Traces of powers of H for a multi-spin Ising model in a transverse field on a tetrahedron

Each site has a spin ½ with Pauli matrices X, Y, Z, and a string is a product of these. From symmetries and four moments of the spectrum, bound the lowest eigenvalue E₀ of
  (a) H = 2Z₁Z₂Z₃ + 2Z₁Z₂Z₄ + 2Z₁Z₃Z₄ + 2Z₂Z₃Z₄ − 5X₁ − 5X₂ − 5X₃ − 5X₄
  (b) H = −Z₁Z₂Z₃ − Z₁Z₂Z₄ − Z₁Z₃Z₄ − Z₂Z₃Z₄ − X₁ − X₂ − X₃ − X₄

Bounds are rounded outwards (lower ones down, upper ones up). Percentages come from the rounded numbers as printed.

(a) Let τ be the trace divided by 16, which picks out the constant term. Then τ(H) = 0 and τ(H²) = 4 + 4 + 4 + 4 + 25 + 25 + 25 + 25 = 116. The commuting pairs give
  2(2Z₁Z₂Z₃)(2Z₁Z₂Z₄) = 8Z₃Z₄
  2(2Z₁Z₂Z₃)(2Z₁Z₃Z₄) = 8Z₂Z₄
  2(2Z₁Z₂Z₃)(2Z₂Z₃Z₄) = 8Z₁Z₄
  2(2Z₁Z₂Z₃)(−5X₄) = −20Z₁Z₂Z₃X₄
  2(2Z₁Z₂Z₄)(2Z₁Z₃Z₄) = 8Z₂Z₃
  2(2Z₁Z₂Z₄)(2Z₂Z₃Z₄) = 8Z₁Z₃
  2(2Z₁Z₂Z₄)(−5X₃) = −20Z₁Z₂X₃Z₄
  2(2Z₁Z₃Z₄)(2Z₂Z₃Z₄) = 8Z₁Z₂
  2(2Z₁Z₃Z₄)(−5X₂) = −20Z₁X₂Z₃Z₄
  2(2Z₂Z₃Z₄)(−5X₁) = −20X₁Z₂Z₃Z₄
  2(−5X₁)(−5X₂) = 50X₁X₂
  2(−5X₁)(−5X₃) = 50X₁X₃
  2(−5X₁)(−5X₄) = 50X₁X₄
  2(−5X₂)(−5X₃) = 50X₂X₃
  2(−5X₂)(−5X₄) = 50X₂X₄
  2(−5X₃)(−5X₄) = 50X₃X₄
so H² = 116 + 8Z₃Z₄ + 8Z₂Z₄ + 8Z₁Z₄ − 20Z₁Z₂Z₃X₄ + 8Z₂Z₃ + 8Z₁Z₃ − 20Z₁Z₂X₃Z₄ + 8Z₁Z₂ − 20Z₁X₂Z₃Z₄ − 20X₁Z₂Z₃Z₄ + 50X₁X₂ + 50X₁X₃ + 50X₁X₄ + 50X₂X₃ + 50X₂X₄ + 50X₃X₄. Pairing equal strings, τ(H³) = 0 and τ(H⁴) = 116² + 8² + 8² + 8² + 20² + 8² + 8² + 20² + 8² + 20² + 20² + 50² + 50² + 50² + 50² + 50² + 50² = 30440.

By Samuelson's inequality, a value taken by a fraction w of a list is within √(variance·(1/w − 1)) of its mean. With w = 1/16, E₀ ≥ −√(116·15) = −2√435 ≥ −41.7134.

The string Y₁Y₂Y₃Y₄ anticommutes with every term, so −E₀ is a level of equal multiplicity, and E₀² fills at least 1/8 of the spectrum of H². For H², the variance is τ(H⁴) − τ(H²)². Here the mean is 116 and the variance is 30440 − 13456 = 16984. So E₀² ≤ 116 + √(16984·7) = 116 + 2√29722, and E₀ ≥ −21.4663.

The best mixed state proportional to (H − b)² has as its energy the lower root of τ(H²)x² − τ(H³)x − τ(H²)². From 116x² − 13456 = 0, E₀ ≤ −2√29 ≤ −10.7703. To do better, take these blocks side by side (unnormalized, with Z = 1 on ↑):
  |↑⟩ + |↓⟩ on site 1, with ⟨X₁⟩ = 1, ⟨Z₁⟩ = 0
  6|↑↑↑⟩ + 7|↑↑↓⟩ + 7|↑↓↑⟩ + 6|↑↓↓⟩ + 7|↓↑↑⟩ + 6|↓↑↓⟩ + 6|↓↓↑⟩ + 7|↓↓↓⟩ on sites 2, 3 and 4, with ⟨X₂⟩ = ⟨X₃⟩ = ⟨X₄⟩ = 84/85, ⟨Z₂Z₃⟩ = ⟨Z₂Z₄⟩ = ⟨Z₃Z₄⟩ = 0, ⟨Z₂Z₃Z₄⟩ = −13/85
A term's mean is the product of its parts' means in the blocks. This gives ⟨H⟩ = 2·(−13/85) − 5 − 5·(84/85) − 5·(84/85) − 5·(84/85) = −1711/85 ≤ −20.1294.

Hence −21.4663 ≤ E₀ ≤ −20.1294, a gap of 6.6% of the trial energy's depth below the spectrum's mean (at 0). Numerically (uncertified) E₀ ≈ −20.5474, so the lower bound has 69% of the slack.

(b) Here τ(H²) = 1 + 1 + 1 + 1 + 1 + 1 + 1 + 1 = 8. The commuting pairs give
  2(−Z₁Z₂Z₃)(−Z₁Z₂Z₄) = 2Z₃Z₄
  2(−Z₁Z₂Z₃)(−Z₁Z₃Z₄) = 2Z₂Z₄
  2(−Z₁Z₂Z₃)(−Z₂Z₃Z₄) = 2Z₁Z₄
  2(−Z₁Z₂Z₃)(−X₄) = 2Z₁Z₂Z₃X₄
  2(−Z₁Z₂Z₄)(−Z₁Z₃Z₄) = 2Z₂Z₃
  2(−Z₁Z₂Z₄)(−Z₂Z₃Z₄) = 2Z₁Z₃
  2(−Z₁Z₂Z₄)(−X₃) = 2Z₁Z₂X₃Z₄
  2(−Z₁Z₃Z₄)(−Z₂Z₃Z₄) = 2Z₁Z₂
  2(−Z₁Z₃Z₄)(−X₂) = 2Z₁X₂Z₃Z₄
  2(−Z₂Z₃Z₄)(−X₁) = 2X₁Z₂Z₃Z₄
  2(−X₁)(−X₂) = 2X₁X₂
  2(−X₁)(−X₃) = 2X₁X₃
  2(−X₁)(−X₄) = 2X₁X₄
  2(−X₂)(−X₃) = 2X₂X₃
  2(−X₂)(−X₄) = 2X₂X₄
  2(−X₃)(−X₄) = 2X₃X₄
so H² = 8 + 2Z₃Z₄ + 2Z₂Z₄ + 2Z₁Z₄ + 2Z₁Z₂Z₃X₄ + 2Z₂Z₃ + 2Z₁Z₃ + 2Z₁Z₂X₃Z₄ + 2Z₁Z₂ + 2Z₁X₂Z₃Z₄ + 2X₁Z₂Z₃Z₄ + 2X₁X₂ + 2X₁X₃ + 2X₁X₄ + 2X₂X₃ + 2X₂X₄ + 2X₃X₄. Pairing equal strings, τ(H³) = 0 and τ(H⁴) = 8² + 2² + 2² + 2² + 2² + 2² + 2² + 2² + 2² + 2² + 2² + 2² + 2² + 2² + 2² + 2² + 2² = 128.

With w = 1/16, E₀ ≥ −√(8·15) = −2√30 ≥ −10.9545.

The string Y₁Y₂Y₃Y₄ anticommutes with every term, so E₀² fills at least 1/8 of the spectrum of H². Here the mean is 8 and the variance is 128 − 64 = 64. So E₀² ≤ 8 + √(64·7) = 8 + 8√7, and E₀ ≥ −5.4006.

From 8x² − 64 = 0, E₀ ≤ −2√2 ≤ −2.8284. To do better, take these blocks side by side:
  5|↑⟩ + |↓⟩ on site 1, with ⟨X₁⟩ = 5/13, ⟨Z₁⟩ = 12/13
  5|↑↑↑⟩ + |↑↑↓⟩ + |↑↓↑⟩ + |↑↓↓⟩ + |↓↑↑⟩ + |↓↑↓⟩ + |↓↓↑⟩ + |↓↓↓⟩ on sites 2, 3 and 4, with ⟨X₂⟩ = ⟨X₃⟩ = ⟨X₄⟩ = 1/2, ⟨Z₂Z₃⟩ = ⟨Z₂Z₄⟩ = ⟨Z₃Z₄⟩ = ⟨Z₂Z₃Z₄⟩ = 3/4
This gives ⟨H⟩ = −(12/13)·(3/4) − (12/13)·(3/4) − (12/13)·(3/4) − 3/4 − 5/13 − 1/2 − 1/2 − 1/2 = −245/52 ≤ −4.7115.

Hence −5.4006 ≤ E₀ ≤ −4.7115, a gap of 15% of the trial energy's depth below the spectrum's mean (at 0). Numerically E₀ ≈ −4.8990, so the lower bound has 73% of the slack.